Certified correlations of the spin-(1, ½, ½) Heisenberg distorted diamond chain

Each cell n ∈ ℤ has spins aₙ, bₙ and cₙ of lengths 1, ½ and ½ (ħ = 1), and

H = Σₙ [−aₙ·bₙ − cₙ·aₙ₊₁ + 0.5 bₙ·cₙ + 2 (aₙ·cₙ + bₙ·aₙ₊₁)].

Bound the mean of O = aₙ·bₙ, averaged over n, in every ground state, and then other correlations.

Bounds, including those on probabilities, are rounded outwards (lower ones down, upper ones up). Widths and probabilities come from the printed bounds.

The spectrum of O runs from −1 to 0.5. A matrix-product state of bond dimension χ = 48 has energy at most U = −4.4115 per cell. A ground state of H is a trial state for H + tΣₙO, so if that operator's energy is at least L(t), then t⟨O⟩ ≥ L(t) − U.

For t = 1, that operator is the sum of the translates of

K = −c₁·a₂ − 0.1 b₁·c₁ + 0.6 b₂·c₂ + 2 a₂·c₂ + 2 b₁·a₂.

The sectors of K begin at −4.087 for total spin 0, −4.2342 for 1, −2.269 for 2 and 1.625 for 3. So ⟨O⟩ ≥ (−4.235 + 4.4115)/1 ≥ 0.176.

Averaged over translations, any state's density matrix on the consecutive sites c₁, a₂, b₂, c₂, a₃, b₃, c₃, a₄, b₄ (written c₁…b₄) has equal marginals on its first and last six spins. Minimizing the energy over all such matrices, at round values of t picked with hindsight from the optimization below, gives:

t | L(t) | ⟨O⟩
−2 | −5.224 | ≤ 0.407
−1 | −4.805 | ≤ 0.394
−0.5 | −4.612 | ≤ 0.401
0.2 | −4.3717 | ≥ 0.199
0.5 | −4.284 | ≥ 0.255
1 | −4.166 | ≥ 0.245

With t optimized for each side, and shown rounded, the interval closes as follows. Each row rests on separate certificates, which are not printed. At infinite t, H drops out, which leaves a bound on O alone, such as an end of its spectrum. Widths are fractions of the operator's spectral range.

best cluster tried of each length, by L(0) | L(0) | best t (lower, upper) | ⟨O⟩ | width | time
a₁…a₂ | −4.87501 | 1.83, −∞ | 0.162 to 0.5 | 23% | 0.05 s
b₁…c₂ | −4.577 | 1.309, −7.9 | 0.190 to 0.492 | 20% | 0.06 s
a₁…c₂ | −4.577 | 1.309, −7.9 | 0.190 to 0.492 | 20% | 0.1 s
a₁…a₃ | −4.468 | 0.89, −1.6 | 0.232 to 0.433 | 13% | 0.2 s
a₁…b₃ | −4.446 | 0.72, −1.09 | 0.247 to 0.405 | 11% | 0.4 s
c₁…b₄ | −4.436 | 0.618, −0.86 | 0.257 to 0.393 | 9.1% | 1 s

Without any U, c₁…b₄ allows −1 to 0.5; with U = −3.12499 (χ = 1), −0.405 to 0.5; with U = −3.707 (χ = 2), −0.170 to 0.5; with U = −4.342 (χ = 4), 0.177 to 0.441; with U = −4.4079 (χ = 8), 0.251 to 0.397.

The same method bounds other means. The last two columns, from the density matrix that gives L(0) and from the trial state, are uncertified.

operator | spectral range | proved on c₁…b₄ | width | at L(0) | trial state
aₙ·bₙ | 1.5 | 0.257 to 0.393 | 9.1% | 0.330 | 0.308
bₙ·cₙ | 1 | −0.286 to −0.166 | 12% | −0.226 | −0.215
aₙ·cₙ | 1.5 | −0.957 to −0.860 | 6.5% | −0.915 | −0.922
cₙ·bₙ₊₁ | 1 | 0.050 to 0.162 | 11% | 0.112 | 0.078
aₙ·aₙ₊₁ | 3 | −0.853 to −0.518 | 11% | −0.693 | −0.614
bₙ·bₙ₊₁ | 1 | −0.226 to −0.102 | 12% | −0.165 | −0.145
aₙ·bₙ₊₁ | 1.5 | −0.373 to −0.098 | 18% | −0.248 | −0.141
bₙ·cₙ₊₁ | 1 | 0.231 to 0.25 | 1.9% | 0.245 | 0.242
aₙ·cₙ₊₁ | 1.5 | 0.185 to 0.364 | 12% | 0.283 | 0.230

These averages over n have consequences. The spins aₙ and bₙ add up to ½ with mean probability 7.1 to 16.2%. The spins aₙ and cₙ are entangled for at least some n, as −0.86 < −0.5, the limit for separable states.